Testing eleven moments of four fermion modes

The c are fermion operators, and n = c†c. Does any state have these means?
  (a) ⟨n₁⟩ = 0.64, ⟨n₂⟩ = 0.34, ⟨n₃⟩ = 0.96, ⟨n₄⟩ = 0.56, ⟨n₁n₂⟩ = 0.04, ⟨n₁n₃⟩ = 0.06, ⟨n₃n₄⟩ = 0.16, ⟨c†₁c₂⟩ = 0.4, ⟨n₂c†₁c₃⟩ = −0.24, ⟨n₂c†₃c₄⟩ = 0.18, ⟨c†₁c†₃c₄c₂⟩ = 0.04
  (b) ⟨n₁⟩ = 0.9, ⟨n₂⟩ = 0.85, ⟨n₃⟩ = 0.35, ⟨n₄⟩ = 0.8, ⟨n₁n₂⟩ = 0.5, ⟨n₁n₃⟩ = 0.15, ⟨n₃n₄⟩ = 0.05, ⟨c†₁c₂⟩ = −0.35, ⟨n₂c†₁c₃⟩ = −0.4, ⟨n₂c†₃c₄⟩ = −0.3, ⟨c†₁c†₃c₄c₂⟩ = 0.2
  (c) ⟨n₁⟩ = 0.75, ⟨n₂⟩ = 0.7, ⟨n₃⟩ = 0.6, ⟨n₄⟩ = 0.15, ⟨n₁n₂⟩ = 0.2, ⟨n₁n₃⟩ = 0.3, ⟨n₃n₄⟩ = 0.05, ⟨c†₁c₂⟩ = −0.25, ⟨n₂c†₁c₃⟩ = −0.4, ⟨n₂c†₃c₄⟩ = 0.15, ⟨c†₁c†₃c₄c₂⟩ = −0.1
  (d) ⟨n₁⟩ = 0.45, ⟨n₂⟩ = 0.3, ⟨n₃⟩ = 0.55, ⟨n₄⟩ = 0.7, ⟨n₁n₂⟩ = 0.2, ⟨n₁n₃⟩ = 0.05, ⟨n₃n₄⟩ = 0.45, ⟨c†₁c₂⟩ = −0.15, ⟨n₂c†₁c₃⟩ = −0.1, ⟨n₂c†₃c₄⟩ = 0.05, ⟨c†₁c†₃c₄c₂⟩ = −0.05

(a) For A = x₁·c†₁c₃ + x₂·c†₂c₁ + x₃·n₂ + x₄·c†₃c₄ with real x, every state has ⟨A†A⟩ = xᵀMx ≥ 0 (the G condition). Here Mᵢⱼ is the real part of ⟨Oᵢ†Oⱼ⟩, for the operators O in A. The given means are real, so the adjoint of each operator has the same mean:
  M₁₁ = ⟨n₃⟩ − ⟨n₁n₃⟩; M₁₂ = 0; M₁₃ = ⟨n₂c†₁c₃⟩; M₁₄ = 0
  M₂₂ = ⟨n₁⟩ − ⟨n₁n₂⟩; M₂₃ = ⟨c†₁c₂⟩; M₂₄ = ⟨c†₁c†₃c₄c₂⟩
  M₃₃ = ⟨n₂⟩; M₃₄ = ⟨n₂c†₃c₄⟩
  M₄₄ = ⟨n₄⟩ − ⟨n₃n₄⟩
With the given numbers, M = [[0.9, 0, −0.24, 0], [0, 0.6, 0.4, 0.04], [−0.24, 0.4, 0.34, 0.18], [0, 0.04, 0.18, 0.4]]. No principal 2 × 2 minor is negative. Completing squares,
  50xᵀMx = (1/5)(15x₁ − 4x₃)² + (2/15)(15x₂ + 10x₃ + x₄)² + (1/105)(7x₃ + 115x₄)² − (3713/35)x₄².

The squared forms are independent, so a negative coefficient makes xᵀMx negative for some x, and no state has these means. For example, A = 3n₂ + c†₁c₃ − 2c†₂c₁ − c†₃c₄ demands 4⟨n₁⟩ + 9⟨n₂⟩ + ⟨n₃⟩ + ⟨n₄⟩ − 12⟨c†₁c₂⟩ − 4⟨n₁n₂⟩ − ⟨n₁n₃⟩ − ⟨n₃n₄⟩ + 6⟨n₂c†₁c₃⟩ − 6⟨n₂c†₃c₄⟩ + 4⟨c†₁c†₃c₄c₂⟩ ≥ 0, but 4·0.64 + 9·0.34 + 0.96 + 0.56 − 12·0.4 − 4·0.04 − 0.06 − 0.16 + 6·(−0.24) − 6·0.18 + 4·0.04 = −0.4.

(b) With the given numbers, M = [[0.2, 0, −0.4, 0], [0, 0.4, −0.35, 0.2], [−0.4, −0.35, 0.85, −0.3], [0, 0.2, −0.3, 0.75]]. Completing squares,
  20xᵀMx = 4(x₁ − 2x₃)² + (−7x₂ + x₃ − 6x₄)² − (1/21)(38x₂ + 21x₄)² + (583/21)x₂².

No state has these means: A = n₂ + 2c†₁c₃ + c†₂c₁ demands ⟨n₁⟩ + ⟨n₂⟩ + 4⟨n₃⟩ + 2⟨c†₁c₂⟩ − ⟨n₁n₂⟩ − 4⟨n₁n₃⟩ + 4⟨n₂c†₁c₃⟩ ≥ 0, but 0.9 + 0.85 + 4·0.35 + 2·(−0.35) − 0.5 − 4·0.15 + 4·(−0.4) = −0.25.

(c) With the given numbers, M = [[0.3, 0, −0.4, 0], [0, 0.55, −0.25, −0.1], [−0.4, −0.25, 0.7, 0.15], [0, −0.1, 0.15, 0.1]]. Completing squares,
  20xᵀMx = (2/3)(3x₁ − 4x₃)² + (1/2)(−2x₂ + 3x₃ + 2x₄)² + (1/9)(9x₂ − 2x₃)² − (29/18)x₃².

No state has these means: A = 2n₂ + 2c†₁c₃ + c†₂c₁ − 2c†₃c₄ demands ⟨n₁⟩ + 4⟨n₂⟩ + 4⟨n₃⟩ + 4⟨n₄⟩ + 4⟨c†₁c₂⟩ − ⟨n₁n₂⟩ − 4⟨n₁n₃⟩ − 4⟨n₃n₄⟩ + 8⟨n₂c†₁c₃⟩ − 8⟨n₂c†₃c₄⟩ − 4⟨c†₁c†₃c₄c₂⟩ ≥ 0, but 0.75 + 4·0.7 + 4·0.6 + 4·0.15 + 4·(−0.25) − 0.2 − 4·0.3 − 4·0.05 + 8·(−0.4) − 8·0.15 − 4·(−0.1) = −0.05.

(d) With the given numbers, M = [[0.5, 0, −0.1, 0], [0, 0.25, −0.15, −0.05], [−0.1, −0.15, 0.3, 0.05], [0, −0.05, 0.05, 0.25]]. Completing squares,
  20xᵀMx = (2/5)(5x₁ − x₃)² + (1/5)(5x₂ − 3x₃ − x₄)² + (1/30)(x₃ + 12x₄)² + (113/30)x₃².

No square has a negative coefficient, which proves nothing by itself. But the means are those of 2|1100⟩ − |1010⟩ − 2|1001⟩ + |0110⟩ + |0101⟩ + 3|0011⟩ (created in the order of the modes), of squared norm 20.